Dicke model of 10 qubits

N = 10 qubits with Pauli matrices X, Y, Z couple to an untruncated mode through q = a + a† and y = ΣXᵢ/√N. In units of a's quantum,
H = a†a + 0.125ΣZᵢ + 0.4qy.
Enclose the ground energy E over all spin sectors, and ⟨q²⟩.

Bounds are rounded outwards (lower ones down, upper ones up), and product states' energies are rounded up. Gaps come from the printed numbers.

With |A|² = A†A, a†a = |a − a†|²/4 + q²/4 − 1/2, so the commuting coordinates x = (q, y) have the potential xᵀKx/4, with K = [1, 0.8; 0.8, 0]. The qubits' splitting is Δ = 0.25. If their total spin were an oscillator (Holstein–Primakoff), the squared frequencies would be the eigenvalues of diag(1, 0.25)(K + diag(0, 0.25)), so z² − 1.0625z − 0.0975 = 0 and z ≈ −0.0850, 1.15. A negative root means that ⟨X⟩ = 0 is unstable at large N, so there is no estimate. A product state with ⟨X⟩ = 0.921, and each mode in its best Gaussian state, gives E ≤ −1.8441. Ritz's method on 891 permutation-symmetric states about ⟨X⟩ = 0 gives E ≤ −1.8621, a gain of C ≈ 0.0180.

From below, subtract |A|²/4 for one operator A on each mode and each qubit, as if the ground state were a Gaussian in x.
For a: A = (a − a†) + 0.992q + 0.791y. Its commutator leaves (0.992 − 1)/2 = −0.004.
For a qubit: A = −icY + 0.801(X − y/√10) + (0.126q + 0.12y)/√10. Its own X has the weight 0.801 + (0.12 − 0.801)/10 = 0.7329, so c = 0.25/0.7329 ≈ 0.34111 makes the commutator supply 0.125Z. In the sum over the group, Σ(X − y/√N)² = N − y² and its cross terms cancel, so the group costs 10(c² + 0.801²)/4 ≤ 1.8949.
Let W's rows be the linear forms in x that end each A. What is left of K is
K + diag(0, 0.801²) − WᵀW = [0.00006, 0.000208; 0.000208, 0.00152].
That is positive semidefinite, with the nonzero pivots 6.0e-5, 8.0e-4, so E ≥ −0.004 − 1.8949 = −1.8989.

With more digits, and with parts of W left out:
restriction | lower bound | gap/C | time
no x in the mode's A (adiabatic) | −2.345 | 27 | 10 ms
W diagonal | −2.355 | 27 | 10 ms
no q in the qubits' A | −1.901 | 2.2 | 10 ms
no y in the mode's A | −2.300 | 24 | 10 ms
no restriction | −1.8964 | 1.9 | 10 ms

Re-optimized squares give H + 0.05q² ≥ −1.6403 and H − 0.05q² ≥ −2.2905. Subtracting E ≤ −1.8621 and dividing shows 4.436 ≤ ⟨q²⟩ ≤ 8.568 in the ground state, where a's vacuum has 1.

With one thing changed, and C taken afresh in each row:
change | product state's ⟨X⟩ | its energy | oscillator estimate | E | gap/C
mode–qubit couplings × 0.25 | 0 | −1.2500000 | −1.2584050 | [−1.2583633, −1.2583597] | 4.3e-4
× 0.5 | 0 | −1.25000 | −1.29137 | [−1.28969, −1.28945] | 0.0061
× 0.75 | 0.72 | −1.334 | unstable | [−1.417, −1.398] | 0.30
× 1.5 | 0.985 | −3.7085 | unstable | [−3.7331, −3.7133] | 4.1
× 2 | 0.995 | −6.4610 | unstable | [−6.4751, −6.4628] | 6.8
each N × 4 | 0.921 | −7.376 | unstable | [−7.425, −7.392] | 2.1
each N × 20 | 0.921 | −36.882 | unstable | [−36.930, −36.898] | 2.0